Local energies for hard-core bosons on a graph of six sites and eight bonds

The bonds ⟨ij⟩ are 1–2, 2–3, 2–4, 3–5, 3–6, 4–5, 4–6, 5–6. N bosons, at most one to a site, have H = Σ [V nᵢnⱼ − t(bᵢ†bⱼ + bⱼ†bᵢ)]. Enclose the lowest eigenvalue E₀ for
  (a) N = 4; t = 1; V = 3
  (b) N = 4; t = 1; V = 8
  (c) N = 4; t = 1 on 1–2, 2–3, 2–4, 5–6 and 2 elsewhere; V = 1 on 1–2, 8 on 5–6 and 4 elsewhere

Bounds are rounded outwards (lower ones down, upper ones up). Percentages come from the rounded numbers as printed.

(a) No off-diagonal element is positive, so by Perron–Frobenius some ground state is nonnegative and has every symmetry. Up to the site permutations (3 4) and (5 6), the amplitudes (with their weights) are ψ₁ on 111100 (1), ψ₂ on 111010 (4), ψ₃ on 110011 (1), ψ₄ on 101110 (2), ψ₅ on 101011 (2), ψ₆ on 011110 (2), ψ₇ on 011011 (2), ψ₈ on 001111 (1). The weight w counts the configurations that share an amplitude. H is symmetric for the squared norm Σ wψ², and ⟨H⟩ = Σ wψ(Hψ)/Σ wψ². On the amplitudes, H acts as
  (Hψ)₁ = 9ψ₁ − 4ψ₂
  (Hψ)₂ = −ψ₁ + 8ψ₂ − ψ₃ − ψ₄
  (Hψ)₃ = −4ψ₂ + 6ψ₃ − 2ψ₅
  (Hψ)₄ = −2ψ₂ + 5ψ₄ − 2ψ₅ − ψ₆
  (Hψ)₅ = −ψ₃ − 2ψ₄ + 9ψ₅ − ψ₇
  (Hψ)₆ = −ψ₄ + 11ψ₆ − 2ψ₇
  (Hψ)₇ = −ψ₅ − 2ψ₆ + 12ψ₇ − ψ₈
  (Hψ)₈ = −2ψ₇ + 15ψ₈
The row sums are 5, 5, 0, 0, 5, 8, 8, 13, so E₀ ≥ 0 (Gershgorin).

For any positive ψ, the lowest level is a weighted average of the entry-by-entry ratios Hψ/ψ, as the overlap of ψ with that nonnegative ground state shows. So the least ratio is a lower bound (Barta), while ⟨H⟩ is an upper bound. ψ = (2, 3, 6, 6, 3, 1, 1, 1) gives Hψ = (6, 10, 18, 17, 8, 3, 6, 13), with ratios of about 3, 3.33, 3, 2.83, 2.67, 3, 6, 13. The least gives E₀ ≥ 8/3 ≥ 2.6666, and ⟨H⟩ = (12 + 120 + 108 + 204 + 48 + 6 + 12 + 13)/(4 + 36 + 36 + 72 + 18 + 2 + 2 + 1) = 523/171 ≤ 3.0585.

ψ = (6, 9, 19, 20, 10, 3, 2, 1) gives Hψ = (18, 27, 58, 59, 29, 9, 7, 11), with ratios of about 3, 3, 3.05, 2.95, 2.9, 3, 3.5, 11. The least gives E₀ ≥ 29/10 = 2.9, and ⟨H⟩ = (108 + 972 + 1102 + 2360 + 580 + 54 + 28 + 11)/(36 + 324 + 361 + 800 + 200 + 18 + 8 + 1) = 5215/1748 ≤ 2.9835.

Hence 2.9 ≤ E₀ ≤ 2.9835, a gap of 2.8% of the trial energy's depth below the best unsymmetrized configuration (at 6). Numerically (uncertified) E₀ ≈ 2.9792, so the lower bound has 95% of the slack.

(b) Now
  (Hψ)₁ = 24ψ₁ − 4ψ₂
  (Hψ)₂ = −ψ₁ + 23ψ₂ − ψ₃ − ψ₄
  (Hψ)₃ = −4ψ₂ + 16ψ₃ − 2ψ₅
  (Hψ)₄ = −2ψ₂ + 15ψ₄ − 2ψ₅ − ψ₆
  (Hψ)₅ = −ψ₃ − 2ψ₄ + 24ψ₅ − ψ₇
  (Hψ)₆ = −ψ₄ + 31ψ₆ − 2ψ₇
  (Hψ)₇ = −ψ₅ − 2ψ₆ + 32ψ₇ − ψ₈
  (Hψ)₈ = −2ψ₇ + 40ψ₈
The row sums are 20, 20, 10, 10, 20, 28, 28, 38, so E₀ ≥ 10.

ψ = (1, 2, 5, 6, 2, 1, 1, 1) gives Hψ = (16, 34, 68, 81, 30, 23, 27, 38), with ratios 16, 17, 13.6, 13.5, 15, 23, 27, 38. The least gives E₀ ≥ 27/2 = 13.5, and ⟨H⟩ = (16 + 272 + 340 + 972 + 120 + 46 + 54 + 38)/(1 + 16 + 25 + 72 + 8 + 2 + 2 + 1) = 1858/127 ≤ 14.6300.

ψ = (2, 3, 10, 14, 4, 1, 1, 1) gives Hψ = (36, 43, 140, 195, 57, 15, 25, 38), with ratios of about 18, 14.33, 14, 13.93, 14.25, 15, 25, 38. The least gives E₀ ≥ 195/14 ≥ 13.9285, and ⟨H⟩ = (72 + 516 + 1400 + 5460 + 456 + 30 + 50 + 38)/(4 + 36 + 100 + 392 + 32 + 2 + 2 + 1) = 8022/569 ≤ 14.0985.

Hence 13.9285 ≤ E₀ ≤ 14.0985, a gap of 8.9% of the trial energy's depth below the best unsymmetrized configuration (at 16). Numerically E₀ ≈ 14.0146, so the lower bound has 51% of the slack.

(c) Now
  (Hψ)₁ = 9ψ₁ − 8ψ₂
  (Hψ)₂ = −2ψ₁ + 8ψ₂ − 2ψ₃ − ψ₄
  (Hψ)₃ = −8ψ₂ + 9ψ₃ − 2ψ₅
  (Hψ)₄ = −2ψ₂ + 7ψ₄ − 4ψ₅ − ψ₆
  (Hψ)₅ = −ψ₃ − 4ψ₄ + 16ψ₅ − ψ₇
  (Hψ)₆ = −ψ₄ + 15ψ₆ − 4ψ₇
  (Hψ)₇ = −ψ₅ − 4ψ₆ + 20ψ₇ − ψ₈
  (Hψ)₈ = −2ψ₇ + 24ψ₈
The row sums are 1, 3, −1, 0, 10, 10, 14, 22, so E₀ ≥ −1.

ψ = (5, 4, 5, 4, 2, 1, 1, 1) gives Hψ = (13, 8, 9, 11, 10, 7, 13, 22), with ratios 2.6, 2, 1.8, 2.75, 5, 7, 13, 22. The least gives E₀ ≥ 9/5 = 1.8, and ⟨H⟩ = (65 + 128 + 45 + 88 + 40 + 14 + 26 + 22)/(25 + 64 + 25 + 32 + 8 + 2 + 2 + 1) = 428/159 ≤ 2.6919.

ψ = (17, 14, 18, 11, 5, 2, 1, 1) gives Hψ = (41, 31, 40, 27, 17, 15, 6, 22), with ratios of about 2.41, 2.21, 2.22, 2.45, 3.4, 7.5, 6, 22. The least gives E₀ ≥ 31/14 ≥ 2.2142, and ⟨H⟩ = (697 + 1736 + 720 + 594 + 170 + 60 + 12 + 22)/(289 + 784 + 324 + 242 + 50 + 8 + 2 + 1) = 4011/1700 ≤ 2.3595.

Hence 2.2142 ≤ E₀ ≤ 2.3595, a gap of 2.6% of the trial energy's depth below the best unsymmetrized configuration (at 8). Numerically E₀ ≈ 2.3255, so the lower bound has 77% of the slack.